Which cubic operators a lower bound can do without

Example 1: SiF at 1.48 Å (doublet), in 6-31G

SiF, with its nuclei 1.48 Å apart along z. We keep 11 electrons in 16 localized ROHF/6-31G orbitals of the doublet, and freeze 12 core electrons. Filled in Hartree–Fock: 1 = s(Si), 2 = σ(Si–F), 3 = sp(F), 4 = px(F), 5 = py(F). Half filled: 6 = px(Si). Empty: 7 = py(Si), 8 = σ*(Si–F). Outer (empty, and beyond the valence shells): 9–12 = s, px, py, pz on Si; 13–16 = s, px, py, pz on F.

H is the Hamiltonian in these orbitals, defined by its integrals rounded to doubles, and E₀ is its lowest doublet energy, in this finite basis and not the continuum. Energies are in millihartree, measured from the Hartree–Fock energy, rounded to −388.26016 hartree. Hartree–Fock means the solution that our iterations reach, which need not be the lowest. Bounds are proved, rounding errors included, and other numbers are only computed. The bounds are rounded outwards, and the windows between them come from the printed numbers. A solve can stop short of its optimum, usually by under 0.1 millihartree, so two solves of the same program can differ slightly.

A lower bound L comes from a semidefinite program that writes H − L as a sum of squares, plus terms that vanish at this electron number and spin. The P, Q and G conditions supply the squares O†O in which O is a sum of terms a_p a_q (P), of terms a†_p a†_q (Q), or of terms a†_p a_q and a constant (G). The T2′ condition supplies (C + u)†(C + u) + (C + v)(C + v)†, whose three-body parts cancel. Here C is a sum of cubic terms a†_p a_q a_r, and u and v are sums of single annihilators. We take the state with S_z = S, and use the terms of T2′ that change S_z by ½. The dual program minimizes the energy over one- and two-electron density matrices that give the vanishing terms a zero mean and no allowed square a negative one. No real state need have these relaxed density matrices. A square's mean is a quadratic form in its coefficients, so each condition says that this form's matrix has no negative eigenvalue. To write it, we normal-order the terms with respect to Hartree–Fock, and count distinct products of spin-orbital operators as orthonormal.

An upper bound comes from a trial state, for which we try two or more choices of orbitals and starting point, suggested by a rough solve with T2′, and keep the most promising. Apart from the bound, we compute the state's second-order perturbation correction, from a random sample of its terms if there are too many to sum.

A selected-CI trial state of about 500,000 determinants in natural orbitals gives E₀ ≤ −161.2, and second-order perturbation theory would lower its energy by 0.02. P, Q and G give E₀ ≥ −192.5, so the window between the bounds is 31.3 wide.

The whole T2′ matrix has rows for 16³ = 4096 index triples pqr. It gives E₀ ≥ −162.5, a window of 1.3. We now shrink it. Each round tries removing each of several sets of triples, solves again, and keeps the removal that loses least per triple. We stop after 11 rounds, or sooner if we have lost 40% of the whole matrix's gain or have fewer than four candidates.

We sort the orbitals into classes: c = 1, 7 (most correlated, with an occupation in the trial state more than 0.04 from Hartree–Fock's); f = 2–5 (other filled); h = 6 (half filled); e = 8 (other empty valence); o = 9–16 (outer). A pattern such as o†co stands for the terms a†_p a_q a_r with p in o, one of q and r in c and the other in o, and ∗ is any orbital.

Two measures of a set come from the present certificate, before any new solve. Its weight is its share of the squared coefficients of all the cubic terms. Its deletion cost is the mean that the squares would have at the relaxed density matrices, where they now vanish, if we just deleted those terms.

We consider the patterns with at most one ∗. A round's candidates are those that hold between 5% and 60% of the remaining triples, counting as one any that would remove the same triples. We measure them all, or a random 50 if there are more. If there are more than eight, we try the five with the lowest ratio of deletion cost to (triples removed)^1.5, and three others at random.

Round 1, with 4096 triples. We try 8 of the 22 candidates.
set | triples | weight | deletion cost
f†oo | 256 | 0.5% | 11.8
o†co | 256 | 12% | 1.5
o†fo | 512 | 17% | 3.1
o†e∗ | 248 | 6.0% | 1.2
o†oo | 512 | 5.7% | 0.85
o†o∗ | 1536 | 43% | 6.1
∗†fo | 1024 | 27% | 5.6
∗†ho | 256 | 6.1% | 6.8
Losses (here and below, from the unrounded bounds), smallest first: o†oo 0.16, o†co 0.51, o†fo 0.55, o†e∗ 0.56, f†oo 0.70, ∗†ho 1.2, ∗†fo 2.1, o†o∗ 2.7.
We remove o†oo, which leaves E₀ ≥ −162.7, a window of 1.5.

Round 2, with 3584 triples. We try 8 of the 23 candidates.
set | triples | weight | deletion cost
f†c∗ | 240 | 5.6% | 7.5
f†fo | 256 | 1.9% | 0.68
e†o∗ | 192 | 5.1% | 0.68
o†c∗ | 480 | 15% | 7.7
o†h∗ | 248 | 6.1% | 2.7
o†e∗ | 248 | 5.7% | 1.1
o†o∗ | 1024 | 46% | 7.9
∗†fo | 1024 | 33% | 7.5
Losses, smallest first: f†fo 0.22, e†o∗ 0.29, o†e∗ 0.66, f†c∗ 2.3, o†h∗ 2.5, ∗†fo 2.5, o†o∗ 2.6, o†c∗ 3.5.
We remove f†fo, which leaves E₀ ≥ −162.9, a window of 1.7.

Round 3, with 3328 triples. We try 8 of the 22 candidates.
set | triples | weight | deletion cost
e†o∗ | 192 | 5.1% | 0.56
o†co | 256 | 11% | 1.2
o†c∗ | 480 | 13% | 7.5
o†f∗ | 896 | 36% | 62.8
o†h∗ | 248 | 5.5% | 2.6
o†e∗ | 248 | 5.2% | 1.0
o†o∗ | 1024 | 50% | 10.5
∗†fo | 768 | 38% | 9.8
Losses, smallest first: e†o∗ 0.33, o†co 0.64, o†e∗ 0.79, ∗†fo 2.3, o†h∗ 2.8, o†c∗ 3.9, o†o∗ 4.0, o†f∗ 10.4.
We remove e†o∗, which leaves E₀ ≥ −163.2, a window of 2.0.

Round 4, with 3136 triples. We try 8 of the 21 candidates.
set | triples | weight | deletion cost
h†o∗ | 192 | 1.6% | 1.7
o†co | 256 | 12% | 1.4
o†c∗ | 480 | 14% | 7.7
o†h∗ | 248 | 6.0% | 2.8
o†e∗ | 248 | 7.8% | 1.7
o†o∗ | 1024 | 54% | 11.1
∗†co | 480 | 13% | 5.4
∗†fo | 704 | 36% | 9.2
Losses, smallest first: h†o∗ 0.61, o†co 0.69, o†e∗ 1.3, ∗†fo 2.2, ∗†co 2.6, o†h∗ 2.9, o†c∗ 4.1, o†o∗ 4.2.
We remove o†co, which leaves E₀ ≥ −163.9, a window of 2.7.

Round 5, with 2880 triples. We try 8 of the 20 candidates.
set | triples | weight | deletion cost
c†o∗ | 384 | 4.3% | 5.7
h†o∗ | 192 | 1.8% | 1.9
o†h∗ | 248 | 5.9% | 2.5
o†e∗ | 248 | 8.2% | 1.6
o†o∗ | 768 | 51% | 11.6
∗†fo | 704 | 45% | 11.2
∗†eo | 240 | 4.9% | 6.5
∗†oo | 448 | 0.4% | 5.9
Losses, smallest first: h†o∗ 0.93, o†e∗ 1.4, ∗†eo 1.8, ∗†oo 1.8, c†o∗ 2.4, ∗†fo 2.7, o†h∗ 3.1, o†o∗ 3.5.
We remove ∗†fo, which leaves E₀ ≥ −166.6, a window of 5.4.

Round 6, with 2176 triples. We try 8 of the 28 candidates.
set | triples | weight | deletion cost
c†oo | 128 | 0.2% | 1.8
f†co | 128 | 0.2% | 1.6
o†cf | 128 | 0.3% | 1.7
o†c∗ | 224 | 2.8% | 4.4
o†ff | 128 | 2.0% | 42.3
o†e∗ | 248 | 24% | 3.7
∗†co | 224 | 2.2% | 4.2
∗†oo | 448 | 0.7% | 11.2
Losses, smallest first: c†oo 1.1, f†co 1.3, o†e∗ 1.5, o†cf 2.5, ∗†co 2.7, o†c∗ 3.7, ∗†oo 4.4, o†ff 8.3.
We remove o†e∗, which leaves E₀ ≥ −168.1, a window of 6.9.

Round 7, with 1928 triples. We try 8 of the 24 candidates.
set | triples | weight | deletion cost
f†co | 128 | 0.3% | 1.6
f†c∗ | 240 | 4.4% | 4.5
f†f∗ | 192 | 30% | 5.0
o†cf | 128 | 0.5% | 1.5
o†ff | 128 | 3.9% | 40.6
o†h∗ | 232 | 34% | 4.1
∗†co | 224 | 3.6% | 4.0
∗†oo | 448 | 1.4% | 11.2
Losses, smallest first: f†co 1.4, o†cf 2.4, ∗†co 2.8, f†f∗ 3.0, o†h∗ 3.0, f†c∗ 3.2, ∗†oo 4.8, o†ff 8.1.
We remove ∗†oo, which leaves E₀ ≥ −172.9, a window of 11.7.

Round 8, with 1480 triples. We try 8 of the 21 candidates.
set | triples | weight | deletion cost
c†c∗ | 120 | 13% | 17.0
c†f∗ | 96 | 3.6% | 6.8
f†co | 128 | 0.1% | 0.29
f†c∗ | 240 | 4.8% | 2.0
f†o∗ | 256 | 0.2% | 1.6
o†f∗ | 320 | 3.8% | 49.1
∗†co | 224 | 3.2% | 3.3
∗†eo | 112 | 0.2% | 1.1
Losses, smallest first: f†co 0.30, ∗†eo 0.50, f†o∗ 0.73, ∗†co 1.5, f†c∗ 1.7, c†c∗ 4.9, c†f∗ 5.0, o†f∗ 12.1.
We remove f†co, which leaves E₀ ≥ −173.2, a window of 12.0.

Round 9, with 1352 triples. We try 8 of the 20 candidates.
set | triples | weight | deletion cost
c†c∗ | 120 | 13% | 17.1
f†c∗ | 112 | 4.8% | 1.5
f†e∗ | 124 | 2.3% | 1.9
f†o∗ | 128 | 0.1% | 1.1
o†cf | 128 | 0.4% | 2.0
∗†co | 96 | 2.9% | 3.1
∗†fh | 128 | 28% | 8.6
∗†eo | 112 | 0.1% | 0.94
Losses, smallest first: f†o∗ 0.43, ∗†eo 0.45, f†e∗ 0.81, ∗†co 1.2, f†c∗ 1.4, o†cf 4.0, ∗†fh 4.0, c†c∗ 5.0.
We remove f†o∗, which leaves E₀ ≥ −173.6, a window of 12.4.

Round 10, with 1224 triples. We try 8 of the 26 candidates.
set | triples | weight | deletion cost
c†h∗ | 62 | 8.2% | 7.7
f†cf | 64 | 5.0% | 0.91
f†c∗ | 112 | 5.8% | 1.4
o†cf | 128 | 0.4% | 2.1
o†ff | 128 | 3.2% | 47.1
o†h∗ | 232 | 33% | 6.1
∗†cf | 256 | 6.8% | 5.9
∗†fe | 64 | 4.0% | 0.55
Losses, smallest first: ∗†fe 0.54, f†cf 0.74, f†c∗ 1.3, c†h∗ 1.4, o†cf 4.1, o†h∗ 4.7, ∗†cf 6.5, o†ff 10.9.
We remove ∗†fe, which leaves E₀ ≥ −174.2, a window of 13.0.

Round 11, with 1160 triples. We try 8 of the 26 candidates.
set | triples | weight | deletion cost
c†h∗ | 62 | 8.3% | 7.5
f†c∗ | 112 | 6.7% | 1.5
o†cf | 128 | 0.4% | 2.0
o†fh | 64 | 0.4% | 0.89
o†f∗ | 320 | 4.3% | 47.9
o†h∗ | 232 | 35% | 5.9
∗†cf | 256 | 7.5% | 5.7
∗†ho | 176 | 34% | 6.7
Losses, smallest first: c†h∗ 1.4, f†c∗ 1.4, ∗†ho 2.1, o†fh 2.6, o†cf 4.1, o†h∗ 4.7, ∗†cf 6.7, o†f∗ 12.7.
We remove ∗†ho, which leaves E₀ ≥ −176.2, a window of 15.0.

Of the 30.0 that the whole matrix gains over P, Q and G, 77% of the triples keep 98%, 70% of the triples keep 95% and 24% of the triples keep 54%.

Example 2: HS···H···SiH₃ with H1 2.03 Å from S and 1.50 Å from Si (doublet), in 6-31G

The definitions and methods carry over from above, with every symbol now referring to this example.

The reacting complex HS···H···SiH₃, with H1 2.03 Å from S and 1.50 Å from Si, in a straight line. Its nuclei are fixed at these points, in Å:
H1 −0.034 0.218 0
S −0.073 −1.812 0
H3 1.251 −1.892 0
Si −0.005 1.718 0
H5 −1.372 2.231 0
H6 0.693 2.191 −1.193
H7 0.693 2.191 1.193
We keep 15 electrons in 26 localized ROHF/6-31G orbitals of the doublet, and freeze 20 core electrons. Filled in Hartree–Fock: 1 = σ(H1–Si), 2 = s(S), 3 = pz(S), 4 = σ(S–H3), 5 = σ(Si–H5), 6 = σ(Si–H6), 7 = σ(Si–H7). Half filled: 8 = p(S). Empty: 9 = σ*(H1–Si), 10 = σ*(S–H3), 11 = σ*(Si–H5), 12 = σ*(Si–H6), 13 = σ*(Si–H7). Outer (empty, and beyond the valence shells): 14 = s on H1; 15–18 = s, px, py, pz on S; 19 = s on H3; 20–23 = s, px, py, pz on Si; 24 = s on H5; 25 = s on H6; 26 = s on H7.

Energies are in millihartree, measured from the Hartree–Fock energy, rounded to −689.19767 hartree.

A selected-CI trial state of about 2 million determinants in localized orbitals gives E₀ ≤ −140.3, and second-order perturbation theory would lower its energy by 0.28. P, Q and G give E₀ ≥ −181.7, so the window between the bounds is 41.4 wide.

The whole T2′ matrix has rows for 26³ = 17576 index triples pqr. It gives E₀ ≥ −141.5, a window of 1.2. We now shrink it.

The sets are built from these groups of orbitals. A group's change in occupation is the sum of |occupation − Hartree–Fock occupation| over its orbitals.
group | orbitals | change in occupation in the trial state
Si–H bonds | 1, 5–7, 9, 11–13 | 0.227
filled(S) | 2, 3 | 0.031
σ(S–H3) | 4, 10 | 0.063
p(S) | 8 | 0.000
outer(H) | 14, 19, 24–26 | 0.012
outer(heavy atoms) | 15–18, 20–23 | 0.043

We consider the sets of triples with at least k indices in a union of up to k groups, for k = 1, 2 or 3.

Round 1, with 17576 triples. We try 8 of the 42 candidates.
set | triples | weight | deletion cost
(a) at least one index in outer(H) | 8315 | 37% | 14.8
(b) at least two indices in outer(heavy atoms) | 3968 | 19% | 10.1
(c) at least two indices in Si–H bonds ∪ filled(S) | 5800 | 41% | 88.0
(d) at least two indices in σ(S–H3) ∪ outer(H) | 3136 | 32% | 24.0
(e) at least two indices in σ(S–H3) ∪ outer(heavy atoms) | 5800 | 29% | 35.5
(f) all three indices in outer(H) ∪ outer(heavy atoms) | 2197 | 4.1% | 0.41
(g) at least two indices in outer(H) ∪ outer(heavy atoms) | 8788 | 46% | 15.6
(h) all three indices in p(S) ∪ outer(H) ∪ outer(heavy atoms) | 2744 | 12% | 2.9
Losses (here and below, from the unrounded bounds), smallest first: (f) 0.09, (h) 0.70, (b) 2.8, (g) 5.6, (d) 5.7, (a) 8.2, (e) 11.1, (c) 29.9.
We remove (f), which leaves E₀ ≥ −141.6, a window of 1.3.

Round 2, with 15379 triples. We try 8 of the 38 candidates.
set | triples | weight | deletion cost
(a) at least one index in outer(H) | 6630 | 34% | 14.9
(b) at least two indices in outer(heavy atoms) | 2496 | 19% | 9.8
(c) all three indices in Si–H bonds ∪ σ(S–H3) | 1000 | 24% | 70.7
(d) at least two indices in filled(S) ∪ outer(heavy atoms) | 4328 | 27% | 23.9
(e) at least two indices in p(S) ∪ outer(heavy atoms) | 3388 | 23% | 17.7
(f) at least two indices in outer(H) ∪ outer(heavy atoms) | 6591 | 45% | 15.2
(g) all three indices in Si–H bonds ∪ σ(S–H3) ∪ outer(heavy atoms) | 5320 | 38% | 81.5
(h) all three indices in σ(S–H3) ∪ p(S) ∪ outer(heavy atoms) | 819 | 13% | 19.7
Losses, smallest first: (b) 2.8, (h) 4.1, (f) 5.5, (a) 8.2, (e) 8.5, (d) 11.8, (c) 17.5, (g) 24.5.
We remove (f), which leaves E₀ ≥ −147.1, a window of 6.8.

Round 3, with 8788 triples. We try 8 of the 33 candidates.
set | triples | weight | deletion cost
(a) at least one index in filled(S) | 2738 | 26% | 23.7
(b) at least one index in σ(S–H3) | 2738 | 33% | 21.0
(c) at least one index in outer(H) | 2535 | 14% | 9.0
(d) at least one index in outer(heavy atoms) | 4056 | 37% | 25.8
(e) all three indices in Si–H bonds ∪ filled(S) | 1000 | 28% | 48.6
(f) at least two indices in Si–H bonds ∪ outer(H) | 5168 | 51% | 64.5
(g) all three indices in Si–H bonds ∪ σ(S–H3) ∪ outer(H) | 2500 | 47% | 64.5
(h) all three indices in filled(S) ∪ σ(S–H3) ∪ outer(heavy atoms) | 448 | 36% | 24.6
Losses, smallest first: (c) 5.5, (h) 8.5, (b) 10.6, (a) 12.9, (d) 17.4, (e) 19.2, (g) 22.7, (f) 24.5.
We remove (c), which leaves E₀ ≥ −152.5, a window of 12.2.

Round 4, with 6253 triples. We try 8 of the 23 candidates.
set | triples | weight | deletion cost
(a) all three indices in Si–H bonds | 512 | 27% | 35.3
(b) at least one index in filled(S) | 2018 | 30% | 22.2
(c) at least one index in σ(S–H3) | 2018 | 36% | 16.5
(d) at least two indices in Si–H bonds ∪ p(S) | 3645 | 49% | 49.0
(e) at least two indices in filled(S) ∪ outer(heavy atoms) | 1292 | 25% | 17.8
(f) at least two indices in p(S) ∪ outer(heavy atoms) | 637 | 6.5% | 7.4
(g) all three indices in Si–H bonds ∪ filled(S) ∪ outer(heavy atoms) | 3400 | 56% | 50.8
(h) all three indices in Si–H bonds ∪ σ(S–H3) ∪ outer(heavy atoms) | 3400 | 64% | 50.0
Losses, smallest first: (f) 5.6, (e) 8.3, (c) 9.1, (b) 11.2, (a) 16.8, (h) 22.0, (g) 23.3, (d) 23.5.
We remove (c), which leaves E₀ ≥ −161.6, a window of 21.3.

Of the 40.2 that the whole matrix gains over P, Q and G, 88% of the triples keep 100% and 24% of the triples keep 50%.

Example 3: SeO⁻ at 1.95 Å (doublet), in 6-31G

The definitions and methods carry over from above, with every symbol now referring to this example.

SeO⁻, with its nuclei 1.95 Å apart along z. We keep 13 electrons in 21 localized ROHF/6-31G orbitals of the doublet, and freeze 30 core electrons. Filled in Hartree–Fock: 1 = s(Se), 2 = py(Se), 3 = px(Se), 4 = σ(Se–O), 5 = s(O), 6 = px(O). Half filled: 7 = py(O). Empty: 8 = σ*(Se–O). Outer (empty, and beyond the valence shells): 9–17 = s, px, py, pz, dxy, dyz, dz², dxz, dx²−y² on Se; 18–21 = s, px, py, pz on O.

Energies are in millihartree, measured from the Hartree–Fock energy, rounded to −2474.29369 hartree.

A selected-CI trial state of about 2 million determinants in localized orbitals gives E₀ ≤ −172.2, and second-order perturbation theory would lower its energy by 0.02. P, Q and G give E₀ ≥ −220.3, so the window between the bounds is 48.1 wide.

The whole T2′ matrix has rows for 21³ = 9261 index triples pqr. It gives E₀ ≥ −175.4, a window of 3.2. We now shrink it.

The sets are built from these groups of orbitals. A group's change in occupation is the sum of |occupation − Hartree–Fock occupation| over its orbitals.
group | orbitals | change in occupation in the trial state
filled(Se) | 1–3 | 0.216
σ(Se–O) | 4, 8 | 0.224
filled(O) | 5, 6 | 0.048
py(O) | 7 | 0.151
outer(heavy atoms) | 9–21 | 0.094

We consider the sets of triples with at least k indices in a union of up to k groups, for k = 1, 2 or 3.

Round 1, with 9261 triples. We try 8 of the 20 candidates.
set | triples | weight | deletion cost
(a) at least two indices in filled(Se) | 513 | 8.8% | 32.5
(b) at least one index in σ(Se–O) | 2402 | 30% | 76.8
(c) all three indices in outer(heavy atoms) | 2197 | 13% | 1.7
(d) all three indices in filled(Se) ∪ outer(heavy atoms) | 4096 | 41% | 26.2
(e) at least two indices in σ(Se–O) ∪ filled(O) | 880 | 17% | 113
(f) all three indices in σ(Se–O) ∪ outer(heavy atoms) | 3375 | 32% | 33.1
(g) all three indices in filled(O) ∪ outer(heavy atoms) | 3375 | 26% | 31.2
(h) all three indices in py(O) ∪ outer(heavy atoms) | 2744 | 22% | 19.6
Losses (here and below, from the unrounded bounds), smallest first: (c) 0.33, (a) 4.8, (h) 5.8, (f) 8.7, (d) 10.6, (g) 11.4, (e) 23.9, (b) 32.3.
We remove (c), which leaves E₀ ≥ −175.8, a window of 3.6.

Round 2, with 7064 triples. We try 8 of the 22 candidates.
set | triples | weight | deletion cost
(a) at least one index in filled(Se) | 3429 | 45% | 49.5
(b) at least two indices in outer(heavy atoms) | 4056 | 67% | 25.2
(c) at least two indices in filled(Se) ∪ filled(O) | 1325 | 20% | 66.8
(d) all three indices in filled(Se) ∪ outer(heavy atoms) | 1899 | 35% | 22.3
(e) at least two indices in filled(O) ∪ py(O) | 513 | 15% | 59.0
(f) all three indices in py(O) ∪ outer(heavy atoms) | 547 | 8.5% | 11.3
(g) all three indices in filled(Se) ∪ σ(Se–O) ∪ outer(heavy atoms) | 3635 | 59% | 56.4
(h) all three indices in filled(Se) ∪ filled(O) ∪ outer(heavy atoms) | 3635 | 52% | 47.8
Losses, smallest first: (f) 5.5, (d) 10.3, (e) 11.0, (b) 11.3, (c) 20.3, (g) 25.2, (h) 25.3, (a) 28.1.
We remove (b), which leaves E₀ ≥ −187.1, a window of 14.9.

Round 3, with 3008 triples. We try 8 of the 28 candidates.
set | triples | weight | deletion cost
(a) at least two indices in σ(Se–O) | 236 | 12% | 25.3
(b) at least one index in σ(Se–O) | 1388 | 43% | 55.8
(c) at least one index in filled(O) | 1388 | 55% | 59.4
(d) at least two indices in filled(Se) ∪ σ(Se–O) | 1325 | 44% | 56.9
(e) at least two indices in filled(Se) ∪ outer(heavy atoms) | 1683 | 33% | 31.8
(f) at least two indices in σ(Se–O) ∪ filled(O) | 880 | 58% | 62.1
(g) at least two indices in σ(Se–O) ∪ outer(heavy atoms) | 1172 | 30% | 44.4
(h) all three indices in filled(Se) ∪ σ(Se–O) ∪ py(O) | 216 | 13% | 29.2
Losses, smallest first: (h) 12.9, (a) 13.8, (e) 19.2, (g) 24.5, (c) 25.3, (f) 25.7, (d) 26.1, (b) 28.0.
We remove (e), which leaves E₀ ≥ −206.3, a window of 34.1.

Of the 44.9 that the whole matrix gains over P, Q and G, 76% of the triples keep 99% and 14% of the triples keep 31%.

Example 4: ScC at 2.75 Å (quartet), in 6-31G

The definitions and methods carry over from above, with every symbol now referring to this example.

ScC, with its nuclei 2.75 Å apart along z. We keep 7 electrons in 26 localized ROHF/6-31G orbitals of the quartet, and freeze 20 core electrons. Filled in Hartree–Fock: 1 = s(Sc), 2 = s(C). Half filled: 3 = σ(Sc–C), 4 = px(C), 5 = py(C). Empty: 6 = dxy(Sc), 7 = dx²−y²(Sc), 8 = dyz(Sc), 9 = dxz(Sc), 10 = σ*(Sc–C). Outer (empty, and beyond the valence shells): 11–22 = s, px, py, pz, px′, py′, pz′, dxy, dyz, dz², dxz, dx²−y² on Sc; 23–26 = s, px, py, pz on C.

H is the Hamiltonian in these orbitals, defined by its integrals rounded to doubles, and E₀ is its lowest quartet energy, in this finite basis and not the continuum. Energies are in millihartree, measured from the Hartree–Fock energy, rounded to −797.35342 hartree.

A selected-CI trial state of about 1.2 million determinants in natural orbitals gives E₀ ≤ −109.4, and second-order perturbation theory would lower its energy by less than 0.01. P, Q and G give E₀ ≥ −141.5, so the window between the bounds is 32.1 wide.

The whole T2′ matrix has rows for 26³ = 17576 index triples pqr. It gives E₀ ≥ −115.1, a window of 5.7. We now shrink it.

The sets are built from these groups of orbitals. A group's change in occupation is the sum of |occupation − Hartree–Fock occupation| over its orbitals.
group | orbitals | change in occupation in the trial state
s(Sc) | 1 | 0.425
s(C) | 2 | 0.067
σ(Sc–C) | 3, 10 | 0.290
half-filled(C) | 4, 5 | 0.101
empty(Sc) | 6–9 | 0.099
outer(Sc) | 11–22 | 0.166
outer(C) | 23–26 | 0.039

We consider the sets of triples with at least k indices in a union of up to k groups, for k = 1, 2 or 3.

Round 1, with 17576 triples. We try 8 of the 47 candidates.
set | triples | weight | deletion cost
(a) at least one index in σ(Sc–C) | 3752 | 33% | 59.2
(b) at least two indices in outer(Sc) | 7776 | 32% | 12.6
(c) at least two indices in half-filled(C) ∪ outer(Sc) | 9800 | 44% | 38.6
(d) all three indices in outer(Sc) ∪ outer(C) | 4096 | 14% | 5.4
(e) all three indices in s(Sc) ∪ s(C) ∪ outer(Sc) | 2744 | 17% | 17.5
(f) all three indices in s(C) ∪ outer(Sc) ∪ outer(C) | 4913 | 21% | 12.3
(g) all three indices in σ(Sc–C) ∪ half-filled(C) ∪ outer(Sc) | 4096 | 24% | 39.5
(h) all three indices in empty(Sc) ∪ outer(Sc) ∪ outer(C) | 8000 | 25% | 16.8
Losses (here and below, from the unrounded bounds), smallest first: (d) 0.76, (h) 1.7, (b) 2.5, (e) 2.9, (f) 3.4, (g) 7.2, (c) 13.9, (a) 22.5.
We remove (d), which leaves E₀ ≥ −115.8, a window of 6.4.

Round 2, with 13480 triples. We try 8 of the 43 candidates.
set | triples | weight | deletion cost
(a) at least two indices in empty(Sc) | 1120 | 11% | 30.5
(b) at least two indices in outer(Sc) | 4320 | 25% | 6.1
(c) at least two indices in half-filled(C) ∪ empty(Sc) | 2376 | 21% | 61.3
(d) at least two indices in half-filled(C) ∪ outer(Sc) | 6344 | 39% | 30.8
(e) all three indices in empty(Sc) ∪ outer(Sc) | 2368 | 9.7% | 6.9
(f) at least two indices in outer(Sc) ∪ outer(C) | 7680 | 52% | 13.8
(g) all three indices in s(C) ∪ σ(Sc–C) ∪ outer(Sc) | 1647 | 16% | 24.5
(h) all three indices in empty(Sc) ∪ outer(Sc) ∪ outer(C) | 3904 | 11% | 7.3
Losses, smallest first: (e) 0.60, (h) 0.95, (a) 1.7, (b) 2.0, (g) 7.5, (f) 8.4, (c) 12.4, (d) 13.7.
We remove (h), which leaves E₀ ≥ −116.8, a window of 7.4.

Round 3, with 9576 triples. We try 8 of the 45 candidates.
set | triples | weight | deletion cost
(a) at least one index in s(C) | 1951 | 28% | 32.0
(b) at least one index in empty(Sc) | 3024 | 19% | 33.4
(c) at least two indices in outer(Sc) | 2592 | 19% | 5.0
(d) at least two indices in s(Sc) ∪ σ(Sc–C) | 648 | 8.9% | 50.1
(e) at least two indices in s(C) ∪ outer(Sc) | 3604 | 31% | 24.1
(f) at least two indices in half-filled(C) ∪ outer(Sc) | 4616 | 34% | 28.9
(g) at least two indices in empty(Sc) ∪ outer(Sc) | 4608 | 35% | 33.3
(h) at least two indices in outer(Sc) ∪ outer(C) | 4608 | 50% | 12.4
Losses, smallest first: (c) 1.8, (g) 6.2, (h) 8.0, (b) 11.0, (e) 11.4, (d) 12.1, (f) 13.5, (a) 17.9.
We remove (c), which leaves E₀ ≥ −118.5, a window of 9.1.

Round 4, with 6984 triples. We try 8 of the 43 candidates.
set | triples | weight | deletion cost
(a) at least one index in s(Sc) | 1519 | 10% | 22.3
(b) at least one index in half-filled(C) | 2888 | 44% | 42.8
(c) at least one index in empty(Sc) | 3024 | 15% | 18.8
(d) at least one index in outer(C) | 3024 | 52% | 24.0
(e) at least two indices in empty(Sc) ∪ outer(Sc) | 2016 | 11% | 12.6
(f) at least two indices in outer(Sc) ∪ outer(C) | 2016 | 42% | 10.0
(g) all three indices in σ(Sc–C) ∪ half-filled(C) ∪ empty(Sc) | 448 | 17% | 35.3
(h) all three indices in half-filled(C) ∪ empty(Sc) ∪ outer(Sc) | 872 | 6.0% | 8.1
Losses, smallest first: (h) 3.1, (e) 4.5, (f) 6.3, (g) 7.7, (a) 9.1, (c) 10.9, (d) 14.0, (b) 18.6.
We remove (e), which leaves E₀ ≥ −123.0, a window of 13.6.

Round 5, with 4968 triples. We try 8 of the 45 candidates.
set | triples | weight | deletion cost
(a) at least one index in s(Sc) | 1183 | 9.6% | 11.3
(b) at least one index in empty(Sc) | 1008 | 5.4% | 6.5
(c) at least two indices in outer(C) | 288 | 33% | 6.0
(d) at least two indices in s(Sc) ∪ empty(Sc) | 292 | 1.0% | 5.5
(e) at least two indices in s(C) ∪ half-filled(C) | 648 | 31% | 39.3
(f) at least two indices in empty(Sc) ∪ outer(C) | 864 | 35% | 7.3
(g) at least two indices in outer(Sc) ∪ outer(C) | 2016 | 49% | 9.1
(h) all three indices in half-filled(C) ∪ outer(Sc) ∪ outer(C) | 872 | 20% | 8.6
Losses, smallest first: (d) 2.0, (c) 2.8, (f) 3.6, (h) 4.1, (g) 5.6, (a) 6.4, (b) 6.4, (e) 13.7.
We remove (g), which leaves E₀ ≥ −128.6, a window of 19.2.

Of the 26.4 that the whole matrix gains over P, Q and G, 77% of the triples keep 97%, 54% of the triples keep 94% and 17% of the triples keep 49%.